BC₂¹⁵⁺ as an unsymmetric line: a lower bound from the local energy of a Jastrow function, built term by term from a shortlist

Two electrons move around these fixed nuclei, with positions (x, y, z) in bohr:
  1: charge 5 at (0, 0, 0.109)
  2: charge 6 at (0, 0, 0.809)
  3: charge 6 at (0, 0, −0.871)
E is the ground-state energy. In atomic units, without the constant repulsion between the nuclei, H = −∇²/2 + V, where ∇ acts on the coordinates of both electrons, u is the distance between them, and V is 1/u plus the sum over electrons and nuclei of −(charge)/(distance). Write Δ for ∇².
A variational calculation with many Gaussians gives −56.603, a little above E (computed). The task is to prove a lower bound without a basis set.

Terms that are alike share a coefficient, and are written as sums:
  Σ is over all the nuclei
  Σ_A is over nucleus 1
  Σ_B is over nucleus 2
  Σ_C is over nucleus 3
  Σ_K is over the pair (1, 2), 0.70 apart
  Σ_L is over the pair (1, 3), 0.98 apart
  Σ_M is over the pair (2, 3), 1.7 apart
  Σ_T is over the triple (1, 2, 3)
Inside a sum, a, b and d are an electron's distances from the first, second and third nucleus. So |∇a| = 1 and Δa = 2/a, and c = ∇a·∇b is the cosine of the angle between the directions to the two nuclei. Also r² = x² + y² + z². A term for one electron stands for its sum over both.
Terms for both electrons depend on u and, inside a sum, on the electrons' distances a₁ and a₂ from the nucleus, on Hylleraas's coordinates s = a₁ + a₂ and t = a₁ − a₂, and on the scalar product h of their positions measured from it. In those terms p = a₁a₂, and c is instead h/p, the cosine of the angle between the electrons. Then
  |∇s|² = 2, |∇t|² = 2, |∇u|² = 2, |∇h|² = (s² + t²)/2, ∇s·∇t = 0, ∇s·∇u = s(1 − c)/u, ∇s·∇h = sc, ∇t·∇u = t(1 + c)/u, ∇t·∇h = −tc, ∇u·∇h = −u, Δs = 2s/p, Δt = −2t/p, Δu = 4/u, Δh = 0.
They may also use v = z/√(0.05 + r²), with a subscript for the electron.

The local energy of φ = exp(−S) is
  W = Hφ/φ = V + ΔS/2 − |∇S|²/2.
For any state ψ, integration by parts gives ⟨ψ|H − W|ψ⟩ = ∫|∇ψ − ψ∇φ/φ|²/2 ≥ 0, so E ≥ inf W (Barta's inequality). Here S must be finite inside the region. It may have cusps, but no kink across a surface, which would add a delta function to W. W is concave in the coefficients of S, so optimizing them is a convex problem with one constraint for each configuration, and only a few constraints are active. Adding a multiple of f to S changes W at the rate Δf/2 − ∇S·∇f. It can raise the best bound by at most its coefficient times the sum of these rates, weighted by the active constraints' Lagrange multipliers. Limits are for ε → 0⁺. Where W diverges, the constraint is that its leading coefficient is not negative, and the rates are those of that coefficient. The rates use the printed coefficients. Multipliers and optimized values are only computed. The multipliers add up to 1, apart from those where W diverges, and negligible ones are left out. “Proved” means that W ≥ the bound was verified for all configurations by interval arithmetic on boxes, with 1/r as a coordinate far away, and with each pole bounded through its coefficient. In six dimensions that is costly, so only the last S is proved. To keep it affordable, the optimization holds the coefficient of each pole at a nucleus above 0.072, and that of 1/u above 0.15. The proved bound is rounded down, and the gaps and the final percentage come from the printed energies.

Start with S = α Σ_A(a) + β Σ_B(a) + γ Σ_C(a), a product of orbitals on all the nuclei. W's poles at the nuclei must not be negative, so α ≥ 5, β ≥ 6 and γ ≥ 6. But far away all the ∇a are parallel, so |∇S|² tends to at least 578, and the best bound is only −289. S needs each cusp only near its own nucleus.

The first new term comes from a scan of logarithms and reciprocals of sums over the nuclei, with constants sized from the charges and the variational calculation. Every candidate in turn is added, with all the coefficients roughly optimized, and one is picked by how much of the gap to the computed E it closes, with a penalty for its length. The other candidates shown are sampled afterwards, favouring those that gain, but leaving out any that beat it or nearly tie.

Round 1. About 170 candidates are tried for a term δf, including these:
  f = ln(Σ(exp(−3a))), for which, with m for the sum, ∇m = Σ((−3 exp(−3a))∇a), Δm = Σ((9 − 6/a) exp(−3a)) and Δf = Δm/m − |∇m|²/m².
  f = 1/Σ(1/(1 + a)), for which, with m for the sum, ∇m = Σ((−1/(1 + a)²)∇a), Δm = Σ(2/(1 + a)³ − 2/(a(1 + a)²)) and Δf = 2|∇m|²/m³ − Δm/m².
  f = ln(Σ(exp(−8a))), for which, with m for the sum, ∇m = Σ((−8 exp(−8a))∇a), Δm = Σ((64 − 16/a) exp(−8a)) and Δf = Δm/m − |∇m|²/m².
  f = ln(Σ(exp(−12a))), for which, with m for the sum, ∇m = Σ((−12 exp(−12a))∇a), Δm = Σ((144 − 24/a) exp(−12a)) and Δf = Δm/m − |∇m|²/m².
With all the coefficients optimized again:
  f | best δ | bound
  ln(Σ(exp(−3a))) | −2.2 | −59.7
  1/Σ(1/(1 + a)) | 33 | −64.1
  ln(Σ(exp(−8a))) | −0.62 | −69.9
  ln(Σ(exp(−12a))) | −0.38 | −81.9
Keep ln(Σ(exp(−3a))), so that S = α Σ_A(a) + β Σ_B(a) + γ Σ_C(a) + δ ln(Σ(exp(−3a))).
Refined further, the optimum has δ ≈ −2.19, γ ≈ 0.339, β ≈ 0.354 and α ≈ −0.513, and before rounding gives inf W ≈ −59.7 (computed), which leaves a gap of 3.1 to the computed E.
At the optimum, the active constraints are:
  (1) electron 1 at (−0.155, 0.001, 0.801), 0.16 from nucleus 2; electron 2 at (0.179, 0, 0.105), 0.18 from nucleus 1; u ≈ 0.77: multiplier 1
  (2) electron 1 at (ε, 0, 0.109), on nucleus 1; electron 2 at (0.14, 0, 0.79), 0.14 from nucleus 2; u ≈ 0.70: εW → α − 2.55δ − 5 (to three digits), multiplier 0.16

Later terms often gain nothing until others are there, so a larger search, which is not shown, first makes a shortlist. From about 290 simple terms, sized in the same way, it adds many to S, picking each to reduce the mean square of W's shortfall below a goal near the computed E. It then drops the least useful of them until 10 are left, and repeats the adding and dropping twice more.
The later rounds go back to the S of round 1, and only decide in what order to add these terms, and when to stop. Each optimizes roughly with every unused one, then fully with the three that look best, and keeps the best of those. Their pairs are tried too, and the best pair is kept instead if it does clearly better and none of the three gains much alone. Only then are the pairs shown, without near-ties. A few other terms are drawn at random for comparison. They are never kept, and are left out if they nearly tie with the best of the three, or beat it.

Round 2. The shortlist has 10 candidates for a term ηf, and those that look best include these:
  f = ln(Σ_A(exp(−5a)) + Σ_B(exp(−5a)) + 0.5 Σ_C(exp(−5a))).
  f = Σ_M(ab/(0.5 + a + b)), Δf = Σ_M(2a/(b(0.5 + a + b)) + 2b/(a(0.5 + a + b)) + 2c/(0.5 + a + b) − 2a(2 + c)/(0.5 + a + b)² − 2b(2 + c)/(0.5 + a + b)² + 4ab(1 + c)/(0.5 + a + b)³).
Others, for comparison:
  f = ln(Σ(1/(0.2 + a²))), for which, with m for the sum, ∇m = Σ((−2a/(0.2 + a²)²)∇a), Δm = Σ(8a²/(0.2 + a²)³ − 6/(0.2 + a²)²) and Δf = Δm/m − |∇m|²/m².
  f = Σ_B(u/(1 + s)), Δf = Σ_B(4/(u(1 + s)) − 2s(1 − c)/(u(1 + s)²) − 2su/(p(1 + s)²) + 4u/(1 + s)³).
  f = Σ_L(ab/(0.5 + a + b)), Δf = Σ_L(2a/(b(0.5 + a + b)) + 2b/(a(0.5 + a + b)) + 2c/(0.5 + a + b) − 2a(2 + c)/(0.5 + a + b)² − 2b(2 + c)/(0.5 + a + b)² + 4ab(1 + c)/(0.5 + a + b)³).
  f = Σ_L(ln(0.1 + ab)), Δf = Σ_L(2a/(b(0.1 + ab)) + 2b/(a(0.1 + ab)) + 2c/(0.1 + ab) − a²/(0.1 + ab)² − b²/(0.1 + ab)² − 2abc/(0.1 + ab)²).
One more from the shortlist is left out, because its weighted sum of rates is unreliable.
With all the coefficients optimized again:
  f | rates at (1), (2) | weighted sum | best η | bound
  ln(Σ_A(exp(−5a)) + Σ_B(exp(−5a)) + 0.5 Σ_C(exp(−5a))) | −2.0, −4.8 | −2.8 | −0.54 | −58.6
  Σ_M(ab/(0.5 + a + b)) | −0.41, 0 | −0.41 | −1.4 | −59.2
  ln(Σ(1/(0.2 + a²))) | −3.7, 0 | −3.7 | −0.079 | −59.5
  Σ_B(u/(1 + s)) | −1.9, 0 | −1.9 | −0.050 | −59.6
  Σ_L(ab/(0.5 + a + b)) | −0.32, 0.66 | −0.21 | −0.63 | −59.6
  Σ_L(ln(0.1 + ab)) | −6.1, 9.8 | −4.5 | no gain (meaning under about 1% of what is left to gain)
Keep ln(Σ_A(exp(−5a)) + Σ_B(exp(−5a)) + 0.5 Σ_C(exp(−5a))), so that S = α Σ_A(a) + β Σ_B(a) + γ Σ_C(a) + δ ln(Σ(exp(−3a))) + η ln(Σ_A(exp(−5a)) + Σ_B(exp(−5a)) + 0.5 Σ_C(exp(−5a))).
Refined further, the optimum has η ≈ −0.536, δ ≈ −1.09, γ ≈ 0.419, β ≈ 0.574 and α ≈ −0.303, and before rounding gives inf W ≈ −58.59 (computed), which leaves a gap of 2.0.
At the optimum, the active constraints are:
  (1) electron 1 at (−0.26, 0, 0.71), 0.28 from nucleus 2; electron 2 at (0.27, 0, 0.7), 0.29 from nucleus 2; u ≈ 0.53: multiplier 0.805
  (2) electron 1 at (−0.2, 0, 0.8), 0.20 from nucleus 2; electron 2 at (0.31, 0, 0.57), 0.39 from nucleus 2; u ≈ 0.56: multiplier 0.1
  (3) electron 1 at (−0.04, 0, 0.9), 0.099 from nucleus 2; electron 2 at (0.33, 0, 0.18), 0.34 from nucleus 1; u ≈ 0.81: multiplier 0.09
  (4) electron 1 at (0, 0, 0.9), 0.091 from nucleus 2; electron 2 at (0, 0, −1.04), 0.17 from nucleus 3; u ≈ 1.9: multiplier 0.005
  (5) electron 1 at (ε, 0, 0.809), on nucleus 2; electron 2 at (0.21, 0, −1.09), 0.30 from nucleus 3; u ≈ 1.9: εW → β − 2.66δ − 4.85η − 6 (to three digits), multiplier 2.8
  (6) electron 1 at (ε, 0, 0.109), on nucleus 1; electron 2 at (0.17, 0, 0.73), 0.19 from nucleus 2; u ≈ 0.64: εW → α − 2.55δ − 4.84η − 5 (to three digits), multiplier 0.87

Round 3. The shortlist has nine candidates for a term ζf, and these look best:
  f = ln(Σ_A(exp(−5a)) + 30 Σ_B(exp(−5a)) + Σ_C(exp(−5a))).
  f = u/(0.5 + u), Δf = 4/(u(0.5 + u)) − 8/(0.5 + u)² + 4u/(0.5 + u)³.
  f = Σ_K(ln(0.01 + ab)), Δf = Σ_K(2a/(b(0.01 + ab)) + 2b/(a(0.01 + ab)) + 2c/(0.01 + ab) − a²/(0.01 + ab)² − b²/(0.01 + ab)² − 2abc/(0.01 + ab)²).
Others, for comparison:
  f = ln(Σ_A(exp(−12a)) + Σ_B(exp(−12a)) + 5 Σ_C(exp(−12a))).
  f = Σ_M(b/(0.5 + a)), Δf = Σ_M(2/(b(0.5 + a)) − 2b/(a(0.5 + a)²) − 2c/(0.5 + a)² + 2b/(0.5 + a)³).
With all the coefficients optimized again:
  f | rates at (1), (2), (3), (4), (5), (6) | weighted sum | best ζ | bound
  ln(Σ_A(exp(−5a)) + 30 Σ_B(exp(−5a)) + Σ_C(exp(−5a))) | 17.5, 12.4, −8.74, −17.7, −4.99, −2.61 | −1.8 | −0.10 | −58.47
  u/(0.5 + u) | −4.2, −3.8, −2.3, −1.1, 0, 0 | −4.0 | −0.12 | −58.28
  Σ_K(ln(0.01 + ab)) | −25, −25, −26, −18, 70, 70 | 230 | 0.0014 | −58.48
  ln(Σ_A(exp(−12a)) + Σ_B(exp(−12a)) + 5 Σ_C(exp(−12a))) | 44, 44, −15, −43, −12, −12 | −5.8 | no gain
  Σ_M(b/(0.5 + a)) | 17, 13, −20, −27, −6.7, 0 | −5.7 | −0.0066 | −58.56
Keep u/(0.5 + u), so that S = α Σ_A(a) + β Σ_B(a) + γ Σ_C(a) + δ ln(Σ(exp(−3a))) + η ln(Σ_A(exp(−5a)) + Σ_B(exp(−5a)) + 0.5 Σ_C(exp(−5a))) + ζu/(0.5 + u).
Refined further, the optimum has ζ ≈ −0.124, η ≈ −0.593, δ ≈ −0.992, γ ≈ 0.461, β ≈ 0.568 and α ≈ −0.329, and before rounding gives inf W ≈ −58.28 (computed), which leaves a gap of 1.7.
At the optimum, the active constraints are:
  (1) electron 1 at (0.12, 0, 0.76), 0.13 from nucleus 2; electron 2 at (0.32, 0, 0.22), 0.34 from nucleus 1; u ≈ 0.58: multiplier 0.52
  (2) electron 1 at (−0.18, 0, 0.77), 0.18 from nucleus 2; electron 2 at (0.31, 0, 0.43), 0.45 from nucleus 1; u ≈ 0.60: multiplier 0.2
  (3) electron 1 at (0.1, 0, 0.65), 0.19 from nucleus 2; electron 2 at (0, 0, −1.07), 0.20 from nucleus 3; u ≈ 1.7: multiplier 0.18
  (4) electron 1 at (0.02, 0, 0.91), 0.10 from nucleus 2; electron 2 at (0.32, 0, 0.29), 0.37 from nucleus 1; u ≈ 0.69: multiplier 0.1
  (5) electron 1 at (ε, 0, 0.109), on nucleus 1; electron 2 at (0.17, 0, 0.73), 0.19 from nucleus 2; u ≈ 0.64: εW → α − 2.55δ − 4.84η − 5 (to three digits), multiplier 1

Round 4. The shortlist has eight candidates for a term κf, and these look best:
  f = Σ_L(1/(a² + b²)), Δf = Σ_L(−12/(a² + b²)² + 8a²/(a² + b²)³ + 8b²/(a² + b²)³ + 16abc/(a² + b²)³).
  f = ln(Σ_A(exp(−5a)) + 30 Σ_B(exp(−5a)) + Σ_C(exp(−5a))).
  f = Σ_B(ln(0.1 + a²)), Δf = Σ_B(6/(0.1 + a²) − 4a²/(0.1 + a²)²).
Others, for comparison:
  f = Σ_A(h/(1 + s)²), Δf = Σ_A(−4hs/(p(1 + s)³) − 4sc/(1 + s)³ + 12h/(1 + s)⁴).
  f = Σ_B(u²/(0.2 + s)), Δf = Σ_B(12/(0.2 + s) − 4s(1 − c)/(0.2 + s)² − 2su²/(p(0.2 + s)²) + 4u²/(0.2 + s)³).
With all the coefficients optimized again:
  f | rates at (1), (2), (3), (4), (5) | weighted sum | best κ | bound
  Σ_L(1/(a² + b²)) | 3.1, 1.7, 6.9, 5.3, 0 | 3.7 | 0.058 | −58.08
  ln(Σ_A(exp(−5a)) + 30 Σ_B(exp(−5a)) + Σ_C(exp(−5a))) | −4.4, 4.6, 3.4, −12, −2.6 | −4.6 | −0.081 | −58.12
  Σ_B(ln(0.1 + a²)) | 8.5, 0.54, −0.21, 11, 0 | 5.6 | 0.014 | −58.23
  Σ_A(h/(1 + s)²) | −0.71, 0.50, −0.012, −0.34, 0 | −0.31 | −0.078 | −58.26
  Σ_B(u²/(0.2 + s)) | 8.0, −5.0, 0.49, −6.9, 0 | 2.6 | 0.0098 | −58.26
Keep Σ_L(1/(a² + b²)), so that S = α Σ_A(a) + β Σ_B(a) + γ Σ_C(a) + δ ln(Σ(exp(−3a))) + η ln(Σ_A(exp(−5a)) + Σ_B(exp(−5a)) + 0.5 Σ_C(exp(−5a))) + ζu/(0.5 + u) + κ Σ_L(1/(a² + b²)).
Refined further, the optimum has κ ≈ 0.0578, ζ ≈ −0.151, η ≈ −0.576, δ ≈ −1.01, γ ≈ 0.457, β ≈ 0.607 and α ≈ −0.297, and before rounding gives inf W ≈ −58.08 (computed), which leaves a gap of 1.5.
At the optimum, the active constraints with the largest multipliers, apart from those where W diverges, are:
  (1) electron 1 at (0.126, 0, 0.756), 0.14 from nucleus 2; electron 2 at (0.345, 0, 0.237), 0.37 from nucleus 1; u ≈ 0.56: multiplier 0.49
  (2) electron 1 at (−0.011, 0.001, 0.934), 0.13 from nucleus 2; electron 2 at (0.31, 0, 0.418), 0.44 from nucleus 1; u ≈ 0.61: multiplier 0.22
  (3) electron 1 at (0.12, 0, 0.67), 0.18 from nucleus 2; electron 2 at (0, 0, −1.07), 0.20 from nucleus 3; u ≈ 1.7: multiplier 0.11
  (4) electron 1 at (0.13, 0, 0.71), 0.16 from nucleus 2; electron 2 at (0.01, 0, −0.07), 0.18 from nucleus 1; u ≈ 0.79: multiplier 0.09

Round 5. The shortlist has seven candidates for a term νf, and these look best:
  f = ln(Σ_A(exp(−5a)) + 30 Σ_B(exp(−5a)) + Σ_C(exp(−5a))).
  f = Σ_M(ab/(0.5 + a + b)).
  f = Σ_B(ln(0.1 + a²)).
Another, for comparison:
  f = Σ_B(u²/(1 + s)²), Δf = Σ_B(12/(1 + s)² − 8s(1 − c)/(1 + s)³ − 4su²/(p(1 + s)³) + 12u²/(1 + s)⁴).
With all the coefficients optimized again:
  f | best ν | bound
  ln(Σ_A(exp(−5a)) + 30 Σ_B(exp(−5a)) + Σ_C(exp(−5a))) | −0.040 | −58.03
  Σ_M(ab/(0.5 + a + b)) | −0.52 | −58.04
  Σ_B(ln(0.1 + a²)) | 0.016 | −58.04
  Σ_B(u²/(1 + s)²) | no gain
Some pairs, as νf + τg:
  f | g | best ν, τ | bound
  Σ_B(ln(0.1 + a²)) | Σ_M(ab/(0.5 + a + b)) | 0.0079, −0.47 | −58.02
  ln(Σ_A(exp(−5a)) + 30 Σ_B(exp(−5a)) + Σ_C(exp(−5a))) | Σ_B(ln(0.1 + a²)) | −0.039, 0.015 | −57.98
  ln(Σ_A(exp(−5a)) + 30 Σ_B(exp(−5a)) + Σ_C(exp(−5a))) | Σ_M(ab/(0.5 + a + b)) | −0.057, −0.74 | −57.96
Keep ln(Σ_A(exp(−5a)) + 30 Σ_B(exp(−5a)) + Σ_C(exp(−5a))) and Σ_M(ab/(0.5 + a + b)), so that S = α Σ_A(a) + β Σ_B(a) + γ Σ_C(a) + δ ln(Σ(exp(−3a))) + η ln(Σ_A(exp(−5a)) + Σ_B(exp(−5a)) + 0.5 Σ_C(exp(−5a))) + ζu/(0.5 + u) + κ Σ_L(1/(a² + b²)) + ν ln(Σ_A(exp(−5a)) + 30 Σ_B(exp(−5a)) + Σ_C(exp(−5a))) + τ Σ_M(ab/(0.5 + a + b)).
Refined further, the optimum has τ ≈ −0.783, ν ≈ −0.0582, κ ≈ 0.0469, ζ ≈ −0.174, η ≈ −0.561, δ ≈ −1.07, γ ≈ 0.676, β ≈ 0.809 and α ≈ −0.534, and before rounding gives inf W ≈ −57.96 (computed), which leaves a gap of 1.4.
At the optimum, the active constraints with the largest multipliers, apart from those where W diverges, are:
  (1) electron 1 at (0.12, 0, 0.69), 0.17 from nucleus 2; electron 2 at (0.34, 0, 0.08), 0.34 from nucleus 1; u ≈ 0.65: multiplier 0.45
  (2) electron 1 at (0.02, 0, 0.93), 0.12 from nucleus 2; electron 2 at (0.38, 0, 0.1), 0.38 from nucleus 1; u ≈ 0.90: multiplier 0.25
  (3) electron 1 at (0.09, 0, 0.63), 0.20 from nucleus 2; electron 2 at (0, 0, −1.18), 0.31 from nucleus 3; u ≈ 1.8: multiplier 0.12
  (4) electron 1 at (0.05, 0, 0.62), 0.20 from nucleus 2; electron 2 at (0, 0, −0.58), 0.29 from nucleus 3; u ≈ 1.2: multiplier 0.12

Round 6. The shortlist has five candidates for a term ξf, and these look best:
  f = Σ_K(ln(0.01 + ab)).
  f = Σ_B(ln(0.1 + a²)).
  f = ln(30 Σ_A(exp(−3a)) + Σ_B(exp(−3a)) + Σ_C(exp(−3a))).
Others, for comparison:
  f = Σ_A(t²u/(0.5 + s)²), Δf = Σ_A(4t²(2 + c)/(u(0.5 + s)²) + 4u/(0.5 + s)² − 4t²u/(p(0.5 + s)²) + 4st²(c − 1)/(u(0.5 + s)³) − 4st²u/(p(0.5 + s)³) + 12t²u/(0.5 + s)⁴).
  f = (v₁ − v₂)²/(0.5 + u).
With all the coefficients optimized again:
  f | best ξ | bound
  Σ_K(ln(0.01 + ab)) | 0.0010 | −57.910
  Σ_B(ln(0.1 + a²)) | no gain
  ln(30 Σ_A(exp(−3a)) + Σ_B(exp(−3a)) + Σ_C(exp(−3a))) | −0.16 | −57.912
  Σ_A(t²u/(0.5 + s)²) | no gain
  (v₁ − v₂)²/(0.5 + u) | −0.013 | −57.926
Some pairs, as ξf + θg:
  f | g | best ξ, θ | bound
  Σ_K(ln(0.01 + ab)) | Σ_B(ln(0.1 + a²)) | 0.0013, 0.024 | −57.80
  Σ_K(ln(0.01 + ab)) | ln(30 Σ_A(exp(−3a)) + Σ_B(exp(−3a)) + Σ_C(exp(−3a))) | 0.0013, −0.19 | −57.81
  ln(30 Σ_A(exp(−3a)) + Σ_B(exp(−3a)) + Σ_C(exp(−3a))) | Σ_B(ln(0.1 + a²)) | −0.18, 0.0093 | −57.89
Keep Σ_K(ln(0.01 + ab)) and Σ_B(ln(0.1 + a²)), so that S = α Σ_A(a) + β Σ_B(a) + γ Σ_C(a) + δ ln(Σ(exp(−3a))) + η ln(Σ_A(exp(−5a)) + Σ_B(exp(−5a)) + 0.5 Σ_C(exp(−5a))) + ζu/(0.5 + u) + κ Σ_L(1/(a² + b²)) + ν ln(Σ_A(exp(−5a)) + 30 Σ_B(exp(−5a)) + Σ_C(exp(−5a))) + τ Σ_M(ab/(0.5 + a + b)) + ξ Σ_K(ln(0.01 + ab)) + θ Σ_B(ln(0.1 + a²)).
Refined further, the optimum has θ ≈ 0.0249, ξ ≈ 0.00127, τ ≈ −1.05, ν ≈ −0.0445, κ ≈ 0.0446, ζ ≈ −0.213, η ≈ −0.532, δ ≈ −1.16, γ ≈ 0.788, β ≈ 0.904 and α ≈ −0.672, and before rounding gives inf W ≈ −57.8 (computed), which leaves a gap of 1.2.
At the optimum, the active constraints with the largest multipliers, apart from those where W diverges, are:
  (1) electron 1 at (0.37, 0, 0.68), 0.39 from nucleus 2; electron 2 at (−0.37, 0, 0.68), 0.39 from nucleus 2; u ≈ 0.74: multiplier 0.33
  (2) electron 1 at (0.088, 0, 0.667), 0.17 from nucleus 2; electron 2 at (0.195, 0, 0.105), 0.20 from nucleus 1; u ≈ 0.57: multiplier 0.3
  (3) electron 1 at (0, 0, 0.865), 0.056 from nucleus 2; electron 2 at (0, 0, −1.17), 0.30 from nucleus 3; u ≈ 2.0: multiplier 0.19
  (4) electron 1 at (0, 0, 0.62), 0.19 from nucleus 2; electron 2 at (0, 0, −0.59), 0.28 from nucleus 3; u ≈ 1.2: multiplier 0.08

Round 7. The shortlist has three candidates for a term ωf:
  f = Σ_B(1/((0.2 + a₁²)(0.2 + a₂²))).
  f = Σ(t²/(0.3 + u)²), Δf = Σ(4/(0.3 + u)² − 4t²/(p(0.3 + u)²) − 8t²(2 + c)/(u(0.3 + u)³) + 12t²/(0.3 + u)⁴).
  f = ln(30 Σ_A(exp(−3a)) + Σ_B(exp(−3a)) + Σ_C(exp(−3a))).
Others, for comparison:
  f = ln(10 Σ_A(exp(−3a)) + Σ_B(exp(−3a)) + Σ_C(exp(−3a))).
  f = Σ_A(1/(0.1 + a²)), Δf = Σ_A(8a²/(0.1 + a²)³ − 6/(0.1 + a²)²).
  f = Σ(t²/(1 + s)), Δf = Σ(4/(1 + s) − 4t²/(p(1 + s)) − 2st²/(p(1 + s)²) + 4t²/(1 + s)³).
  f = ln(Σ(1/(0.1 + a)⁴)), for which, with m for the sum, ∇m = Σ((−4/(0.1 + a)⁵)∇a), Δm = Σ(20/(0.1 + a)⁶ − 8/(a(0.1 + a)⁵)) and Δf = Δm/m − |∇m|²/m².
With all the coefficients optimized again:
  f | best ω | bound
  Σ_B(1/((0.2 + a₁²)(0.2 + a₂²))) | 0.0048 | −57.69
  Σ(t²/(0.3 + u)²) | −0.017 | −57.78
  ln(30 Σ_A(exp(−3a)) + Σ_B(exp(−3a)) + Σ_C(exp(−3a))) | −0.20 | −57.73
  ln(10 Σ_A(exp(−3a)) + Σ_B(exp(−3a)) + Σ_C(exp(−3a))) | −0.14 | −57.74
  Σ_A(1/(0.1 + a²)) | no gain
  Σ(t²/(1 + s)) | no gain
  ln(Σ(1/(0.1 + a)⁴)) | no gain
Some pairs, as ωf + σg:
  f | g | best ω, σ | bound
  Σ_B(1/((0.2 + a₁²)(0.2 + a₂²))) | Σ(t²/(0.3 + u)²) | 0.0052, −0.020 | −57.63
  Σ_B(1/((0.2 + a₁²)(0.2 + a₂²))) | ln(30 Σ_A(exp(−3a)) + Σ_B(exp(−3a)) + Σ_C(exp(−3a))) | 0.0041, −0.17 | −57.64
  ln(30 Σ_A(exp(−3a)) + Σ_B(exp(−3a)) + Σ_C(exp(−3a))) | Σ(t²/(0.3 + u)²) | −0.27, −0.016 | −57.66
Keep Σ_B(1/((0.2 + a₁²)(0.2 + a₂²))) and Σ(t²/(0.3 + u)²), so that S = α Σ_A(a) + β Σ_B(a) + γ Σ_C(a) + δ ln(Σ(exp(−3a))) + η ln(Σ_A(exp(−5a)) + Σ_B(exp(−5a)) + 0.5 Σ_C(exp(−5a))) + ζu/(0.5 + u) + κ Σ_L(1/(a² + b²)) + ν ln(Σ_A(exp(−5a)) + 30 Σ_B(exp(−5a)) + Σ_C(exp(−5a))) + τ Σ_M(ab/(0.5 + a + b)) + ξ Σ_K(ln(0.01 + ab)) + θ Σ_B(ln(0.1 + a²)) + ω Σ_B(1/((0.2 + a₁²)(0.2 + a₂²))) + σ Σ(t²/(0.3 + u)²).
Refined further, the optimum has σ ≈ −0.0195, ω ≈ 0.00527, θ ≈ 0.0614, ξ ≈ 0.00362, τ ≈ −1.06, ν ≈ −0.0485, κ ≈ 0.0435, ζ ≈ −0.213, η ≈ −0.534, δ ≈ −1.14, γ ≈ 0.794, β ≈ 0.869 and α ≈ −0.677, and before rounding gives inf W ≈ −57.63 (computed), which leaves a gap of 1.0.

Round 8. The shortlist has one candidate for a term λf:
  f = ln(30 Σ_A(exp(−3a)) + Σ_B(exp(−3a)) + Σ_C(exp(−3a))).
Others, for comparison:
  f = Σ_T(abd/(a + b + d)³).
  f = Σ_K((a − b)²/(a + b)²), Δf = Σ_K(4(a − b)/(a(a + b)²) − 4(a − b)/(b(a + b)²) + 4(1 − c)/(a + b)² − 4(a − b)²/(a(a + b)³) − 4(a − b)²/(b(a + b)³) + 12(1 + c)(a − b)²/(a + b)⁴).
With all the coefficients optimized again:
  f | best λ | bound
  ln(30 Σ_A(exp(−3a)) + Σ_B(exp(−3a)) + Σ_C(exp(−3a))) | −0.21 | −57.55
  Σ_T(abd/(a + b + d)³) | no gain
  Σ_K((a − b)²/(a + b)²) | no gain
Keep ln(30 Σ_A(exp(−3a)) + Σ_B(exp(−3a)) + Σ_C(exp(−3a))), so that S = α Σ_A(a) + β Σ_B(a) + γ Σ_C(a) + δ ln(Σ(exp(−3a))) + η ln(Σ_A(exp(−5a)) + Σ_B(exp(−5a)) + 0.5 Σ_C(exp(−5a))) + ζu/(0.5 + u) + κ Σ_L(1/(a² + b²)) + ν ln(Σ_A(exp(−5a)) + 30 Σ_B(exp(−5a)) + Σ_C(exp(−5a))) + τ Σ_M(ab/(0.5 + a + b)) + ξ Σ_K(ln(0.01 + ab)) + θ Σ_B(ln(0.1 + a²)) + ω Σ_B(1/((0.2 + a₁²)(0.2 + a₂²))) + σ Σ(t²/(0.3 + u)²) + λ ln(30 Σ_A(exp(−3a)) + Σ_B(exp(−3a)) + Σ_C(exp(−3a))).
Refined further, the optimum has λ ≈ −0.2, σ ≈ −0.0237, ω ≈ 0.00486, θ ≈ 0.0516, ξ ≈ 0.00208, τ ≈ −0.897, ν ≈ −0.0837, κ ≈ 0.0371, ζ ≈ −0.212, η ≈ −0.651, δ ≈ −0.782, γ ≈ 0.773, β ≈ 0.858 and α ≈ −1.02, and before rounding gives inf W ≈ −57.55 (computed), which leaves a gap of 0.95.

With the coefficients rounded one at a time, optimizing the rest again, and with room left for the interval arithmetic,
  S = −1.065 Σ_A(a) + 0.87 Σ_B(a) + 0.79 Σ_C(a) − 0.834 ln(Σ(exp(−3a))) − 0.63 ln(Σ_A(exp(−5a)) + Σ_B(exp(−5a)) + 0.5 Σ_C(exp(−5a))) − 0.21u/(0.5 + u) + 0.036 Σ_L(1/(a² + b²)) − 0.09 ln(Σ_A(exp(−5a)) + 30 Σ_B(exp(−5a)) + Σ_C(exp(−5a))) − Σ_M(ab/(0.5 + a + b)) + 0.002 Σ_K(ln(0.01 + ab)) + 0.05 Σ_B(ln(0.1 + a²)) + 0.004 Σ_B(1/((0.2 + a₁²)(0.2 + a₂²))) − 0.02 Σ(t²/(0.3 + u)²) − 0.2 ln(30 Σ_A(exp(−3a)) + Σ_B(exp(−3a)) + Σ_C(exp(−3a)))
is proved to give E ≥ −57.73. Less room was tried first, but a trial run of the proof failed or looked too costly. Without the electrons' repulsion the energy would be −59.15 (computed), so the bound recovers about 56% of what the repulsion adds.